From DQG towards DQG+T1+T2, one inequality at a time: LiCH₂, (3e, 6o)

The model geometry is planar C2v, with these bond lengths in Å: Li–C 1.91; each C–H 1.11. Angle: H1–C–H2 105°. H is the Coulomb Hamiltonian of 3 electrons in the 6 natural orbitals of a ²B₁ CASSCF/cc-pVDZ solution, with 4 inner orbitals (3 a₁, 1 b₂) kept full. This finite model is defined by its integrals in double precision, and its lower bounds say nothing about the continuum.

Orbitals (C2v labels; main atomic weights; outer means beyond the valence shells):
1 (a₁): σ(Li–C); C 2p 46%, C 2s 38%
2 (b₁): C 2pπ
3 (a₁): σ*(Li–C); Li 2s 38%, Li 2p 14%, non-valence 34%
4 (b₁): partly outer C p
5 (b₂): σ*(C–H); H 1s 35%, C 2p 33%, non-valence 30%
6 (a₁): outer C d

The determinant Φ with occupations |210000⟩ and unpaired spins up lies at −46.3976 hartree. E is H's lowest doublet eigenvalue, in millihartree (mEh) from there, and −E will be called the correlation energy. Starting from the DQG lower bound, how much does each short violated inequality of type T1 or T2 buy?

Energy bounds are rounded outwards (lower ones down, upper ones up). The gaps and percentages that follow come from the printed numbers, and are rounded up where marked ≤.

⟨H⟩ is linear in the one- and two-electron density matrices (the moments), so its minimum under conditions that every state obeys is a lower bound, here certified in interval arithmetic. The minimizing moments are called the optimum. With annihilators a, occupations n = a†a and their total N, ⟨B†B⟩ ≥ 0 for any linear combination B of monomials aa (D), a†a† (Q) or a†a (G). For aaa (T1) or a†aa (T2), the three-electron terms cancel in ⟨B†B + BB†⟩ ≥ 0. With S_z = S = 1/2, the sum rules are ⟨X(N↑ − 2)⟩ = ⟨X(N↓ − 1)⟩ = ⟨XS₊⟩ = 0 for X = 1 or a†a.

Full CI (22 ²B₁ functions) gives a state Ψ with the leading weights |210000⟩ 0.976, |012000⟩ 0.0076, |101100⟩ 0.0062, |110001⟩ 0.0034, |010020⟩ 0.0030, |020100⟩ 0.0011 and occupations 1.963, 0.994, 0.023, 0.009, 0.006, 0.005. Ψ proves E ≤ −33.8339 and is numerically exact, so a lower bound's gap to that is its own slack. DQG gives E ≥ −34.081, a gap of 0.73% of the correlation energy, and DQG+T1+T2 gives E ≥ −33.8340 (≤ 0.00030%, in 1.2 s). Each step below finds a few monomials that expose a violation in the last optimum, imposes the condition on all their combinations (a small block of its matrix), and minimizes again. Progress is given as a share of the way from DQG to DQG+T1+T2. Moments are uncertified, and those of the DQG optimum include the occupations 1.963, 0.994, 0.023, 0.009, 0.006, 0.005.

Step 1. The optimum violates T2 on orbitals 2 [C 2pπ] and 5 [σ*(C–H)]. For B = a†₅↓a₅↑a₂↑ (braces are anticommutators), {B†, B} = n₂↑n₅↑(1−n₅↓) + (1−n₂↑)(1−n₅↑)n₅↓ = n₅↓ + n₂↑n₅↑ − n₂↑n₅↓ − n₅↑n₅↓ has the rounded mean 0.00000 in Ψ, but −0.00010 in that optimum. Then E ≥ −34.077, up by 0.004, and 1.6% of the way.

Step 2. The optimum violates T2 on orbitals 1 [σ(Li–C)], 2 [C 2pπ] and 6 [outer C d]. Take B₁ = a†₆↓a₂↑a₁↑ and B₂ = a†₆↓a₆↑a₂↑.
rounded mean of | Ψ | after step 1
{B₁†, B₁} = n₁↑n₂↑(1−n₆↓) + (1−n₁↑)(1−n₂↑)n₆↓ = n₆↓ + n₁↑n₂↑ − n₁↑n₆↓ − n₂↑n₆↓ | 0.97617 | 0.97615
{B₂†, B₂} = n₂↑n₆↑(1−n₆↓) + (1−n₂↑)(1−n₆↑)n₆↓ | 0.00065 | 0.00046
{B₁†, B₂} = −[n₂↑(1−n₆↓) − (1−n₂↑)n₆↓]a†₁↑a₆↑ = −(n₂↑ − n₆↓)a†₁↑a₆↑ | −0.02335 | −0.02340
In the last column the cross term's size exceeds the Cauchy–Schwarz limit √(0.97615×0.00046) = 0.02119. For B = B₁ + 33B₂, ⟨B†B + BB†⟩ = 0.97615 + 1089×0.00046 − 66×0.02340 = −0.06731, against 0.14292 in Ψ. Then E ≥ −34.071, up by 0.006, and 4.0% of the way.

Step 3. The optimum violates T2 on orbitals 1 [σ(Li–C)], 2 [C 2pπ], 3 [σ*(Li–C)] and 4 [partly outer C p]. Take B₁ = a†₁↓a₄↑a₃↑, B₂ = a†₃↓a₄↑a₁↑ and B₃ = a†₃↓a₃↑a₂↑.
rounded mean of | Ψ | after step 2
{B₁†, B₁} = (1−n₁↓)n₃↑n₄↑ + n₁↓(1−n₃↑)(1−n₄↑) = n₁↓ − n₁↓n₃↑ − n₁↓n₄↑ + n₃↑n₄↑ | 0.97657 | 0.97633
{B₂†, B₂} = n₁↑(1−n₃↓)n₄↑ + (1−n₁↑)n₃↓(1−n₄↑) | 0.00773 | 0.00778
{B₃†, B₃} = n₂↑n₃↑(1−n₃↓) + (1−n₂↑)(1−n₃↑)n₃↓ | 0.00430 | 0.00425
{B₁†, B₂} = −[n₄↑ + (1−n₄↑)]a†₃↑a†₃↓a₁↓a₁↑ = −a†₃↑a†₃↓a₁↓a₁↑ | 0.08631 | 0.08708
{B₁†, B₃} = [n₃↑ + (1−n₃↑)]a†₃↓a†₄↑a₂↑a₁↓ = a†₃↓a†₄↑a₂↑a₁↓ | 0.06304 | 0.06414
{B₂†, B₃} = [(1−n₃↓) + n₃↓]a†₁↑a†₄↑a₃↑a₂↑ = a†₁↑a†₄↑a₃↑a₂↑ | 0.00551 | 0.00555
For B = 2B₁ − 13B₂ − 12B₃, the last column gives ⟨B†B + BB†⟩ = 4×0.97633 + 169×0.00778 + 144×0.00425 − 52×0.08708 − 48×0.06414 + 312×0.00555 = −0.04314, against 0.03693 in Ψ. Then E ≥ −34.054, up by 0.017, and 11% of the way.

Step 4. The optimum violates T2 on orbitals 1 [σ(Li–C)], 2 [C 2pπ], 4 [partly outer C p] and 6 [outer C d]. Take B₁ = a†₁↓a₆↑a₄↑, B₂ = a†₄↓a₆↑a₁↑ and B₃ = a†₂↓a₆↑a₁↑.
rounded mean of | Ψ | after step 3
{B₁†, B₁} = (1−n₁↓)n₄↑n₆↑ + n₁↓(1−n₄↑)(1−n₆↑) = n₁↓ − n₁↓n₄↑ − n₁↓n₆↑ + n₄↑n₆↑ | 0.97617 | 0.97591
{B₂†, B₂} = n₁↑(1−n₄↓)n₆↑ + (1−n₁↑)n₄↓(1−n₆↑) | 0.00289 | 0.00272
{B₃†, B₃} = n₁↑(1−n₂↓)n₆↑ + (1−n₁↑)n₂↓(1−n₆↑) | 0.00133 | 0.00121
{B₁†, B₂} = −[n₆↑ + (1−n₆↑)]a†₄↑a†₄↓a₁↓a₁↑ = −a†₄↑a†₄↓a₁↓a₁↑ | 0.02405 | 0.02362
{B₁†, B₃} = [n₆↑ + (1−n₆↑)]a†₂↓a†₄↑a₁↓a₁↑ = a†₂↓a†₄↑a₁↓a₁↑ | 0.03270 | 0.03311
{B₂†, B₃} = −[n₁↑n₆↑ − (1−n₁↑)(1−n₆↑)]a†₂↓a₄↓ = (1 − n₁↑ − n₆↑)a†₂↓a₄↓ | 0.00008 | 0.00007
For B = B₁ − 7B₂ − 21B₃, the last column gives ⟨B†B + BB†⟩ = 0.97591 + 49×0.00272 + 441×0.00121 − 14×0.02362 − 42×0.03311 + 294×0.00007 = −0.05792, against 0.01773 in Ψ. Then E ≥ −34.034, up by 0.020, and 19% of the way.

Step 5. The optimum violates T2 on orbitals 1 [σ(Li–C)], 2 [C 2pπ], 3 [σ*(Li–C)], 4 [partly outer C p] and 6 [outer C d]. Take B₁ = a†₃↓a₂↑a₁↑, B₂ = a†₁↓a₆↑a₄↑, B₃ = a†₁↓a₄↑a₁↑ and B₄ = a†₃↓a₄↑a₃↑, with {B₁†, B₂} = 0.
rounded mean of | Ψ | after step 4
{B₁†, B₁} = n₁↑n₂↑(1−n₃↓) + (1−n₁↑)(1−n₂↑)n₃↓ = n₃↓ + n₁↑n₂↑ − n₁↑n₃↓ − n₂↑n₃↓ | 0.97661 | 0.97651
{B₂†, B₂} = (1−n₁↓)n₄↑n₆↑ + n₁↓(1−n₄↑)(1−n₆↑) | 0.97617 | 0.97587
{B₃†, B₃} = n₁↑(1−n₁↓)n₄↑ + (1−n₁↑)n₁↓(1−n₄↑) | 0.00478 | 0.00476
{B₄†, B₄} = n₃↑(1−n₃↓)n₄↑ + (1−n₃↑)n₃↓(1−n₄↑) | 0.00178 | 0.00182
{B₁†, B₃} = −[n₁↑ + (1−n₁↑)]a†₁↓a†₂↑a₄↑a₃↓ = −a†₁↓a†₂↑a₄↑a₃↓ | −0.06304 | −0.06409
{B₁†, B₄} = [(1−n₃↓) + n₃↓]a†₁↑a†₂↑a₄↑a₃↑ = a†₁↑a†₂↑a₄↑a₃↑ | 0.03844 | 0.03969
{B₂†, B₃} = −[(1−n₁↓)n₄↑ − n₁↓(1−n₄↑)]a†₆↑a₁↑ = (n₁↓ − n₄↑)a†₆↑a₁↑ | 0.02315 | 0.02312
{B₂†, B₄} = [n₄↑ + (1−n₄↑)]a†₃↓a†₆↑a₃↑a₁↓ = a†₃↓a†₆↑a₃↑a₁↓ | 0.00031 | 0.00031
{B₃†, B₄} = [n₄↑ + (1−n₄↑)]a†₁↑a†₃↓a₃↑a₁↓ = a†₁↑a†₃↓a₃↑a₁↓ | −0.00231 | −0.00230
For B = 3B₁ − B₂ + 30B₃ − 22B₄, the last column gives ⟨B†B + BB†⟩ = 9×0.97651 + 0.97587 + 900×0.00476 + 484×0.00182 − 180×0.06409 − 132×0.03969 − 60×0.02312 + 44×0.00031 + 1320×0.00230 = −0.18350, against 0.18174 in Ψ. Then E ≥ −33.979, up by 0.055, and 41% of the way.

Step 6. The optimum violates T2 on orbitals 4 [partly outer C p] and 5 [σ*(C–H)]. For B = a†₅↓a₅↑a₄↑, {B†, B} = n₄↑n₅↑(1−n₅↓) + (1−n₄↑)(1−n₅↑)n₅↓ = n₅↓ + n₄↑n₅↑ − n₄↑n₅↓ − n₅↑n₅↓ has the rounded mean 0.00000 in Ψ, but −0.00007 in that optimum. Then E ≥ −33.974, up by 0.005, and 43% of the way.

Step 7. The optimum violates T2 on orbitals 1 [σ(Li–C)], 2 [C 2pπ], 3 [σ*(Li–C)] and 4 [partly outer C p]. Take B₁ = a†₄↓a₄↑a₁↑, B₂ = a†₂↓a₄↑a₁↑ and B₃ = a†₃↓a₄↑a₂↑.
rounded mean of | Ψ | after step 6
{B₁†, B₁} = n₁↑n₄↑(1−n₄↓) + (1−n₁↑)(1−n₄↑)n₄↓ = n₄↓ + n₁↑n₄↑ − n₁↑n₄↓ − n₄↑n₄↓ | 0.004072 | 0.004077
{B₂†, B₂} = n₁↑(1−n₂↓)n₄↑ + (1−n₁↑)n₂↓(1−n₄↑) | 0.004063 | 0.004047
{B₃†, B₃} = n₂↑(1−n₃↓)n₄↑ + (1−n₂↑)n₃↓(1−n₄↑) | 0.001688 | 0.001640
{B₁†, B₂} = −[n₁↑n₄↑ − (1−n₁↑)(1−n₄↑)]a†₂↓a₄↓ = (1 − n₁↑ − n₄↑)a†₂↓a₄↓ | −0.000002 | 0.000001
{B₁†, B₃} = −[n₄↑ + (1−n₄↑)]a†₁↑a†₃↓a₄↓a₂↑ = −a†₁↑a†₃↓a₄↓a₂↑ | −0.001549 | −0.001542
{B₂†, B₃} = −[n₄↑ + (1−n₄↑)]a†₁↑a†₃↓a₂↓a₂↑ = −a†₁↑a†₃↓a₂↓a₂↑ | −0.002107 | −0.002163
For B = 2B₁ + 3B₂ + 5B₃, the last column gives ⟨B†B + BB†⟩ = 4×0.004077 + 9×0.004047 + 25×0.001640 + 12×0.000001 − 20×0.001542 − 30×0.002163 = −0.001987, against 0.000841 in Ψ. Then E ≥ −33.965, up by 0.009, and 47% of the way.

Step 8. The optimum violates T2 on orbitals 1 [σ(Li–C)], 2 [C 2pπ], 3 [σ*(Li–C)] and 4 [partly outer C p]. Take B₁ = a†₁↓a₄↑a₃↑, B₂ = a†₂↓a₃↑a₁↑ and B₃ = a†₄↓a₃↑a₁↑.
rounded mean of | Ψ | after step 7
{B₁†, B₁} = (1−n₁↓)n₃↑n₄↑ + n₁↓(1−n₃↑)(1−n₄↑) = n₁↓ − n₁↓n₃↑ − n₁↓n₄↑ + n₃↑n₄↑ | 0.97657 | 0.97654
{B₂†, B₂} = n₁↑(1−n₂↓)n₃↑ + (1−n₁↑)n₂↓(1−n₃↑) | 0.00170 | 0.00168
{B₃†, B₃} = n₁↑n₃↑(1−n₄↓) + (1−n₁↑)(1−n₃↑)n₄↓ | 0.00128 | 0.00117
{B₁†, B₂} = −[n₃↑ + (1−n₃↑)]a†₂↓a†₄↑a₁↓a₁↑ = −a†₂↓a†₄↑a₁↓a₁↑ | −0.03270 | −0.03322
{B₁†, B₃} = [n₃↑ + (1−n₃↑)]a†₄↑a†₄↓a₁↓a₁↑ = a†₄↑a†₄↓a₁↓a₁↑ | −0.02405 | −0.02375
{B₂†, B₃} = −[n₁↑n₃↑ − (1−n₁↑)(1−n₃↑)]a†₄↓a₂↓ = (1 − n₁↑ − n₃↑)a†₄↓a₂↓ | 0.00016 | 0.00017
For B = B₁ + 16B₂ + 16B₃, the last column gives ⟨B†B + BB†⟩ = 0.97654 + 256×0.00168 + 256×0.00117 − 32×0.03322 − 32×0.02375 + 512×0.00017 = −0.02986, against 0.00537 in Ψ. Then E ≥ −33.959, up by 0.006, and 49% of the way.

Some later steps, taken in the same way:
step | type | the block's lowest eigenvalue | E ≥ | of the way | gap over −E
10 | T2 | −0.000085 | −33.949 | 53% | 0.34%
15 | T2 | −0.000010 | −33.926 | 63% | 0.27%
20 | T2 | −0.000013 | −33.919 | 66% | 0.25%
30 | T2 | −0.000004 | −33.913 | 68% | 0.23%

At step 10, withdrawing the block of step 1, 2, 3, 4, 5, 6, 7 or 8 would cost under 0.001, under 0.001, under 0.001, 0.012, 0.065, 0.014, 0.006 or 0.004 mEh. After step 30 the search finds nothing more to add. After step 30, the whole matrices still have an eigenvalue of −0.00015 in T1 and −0.00020 in T2.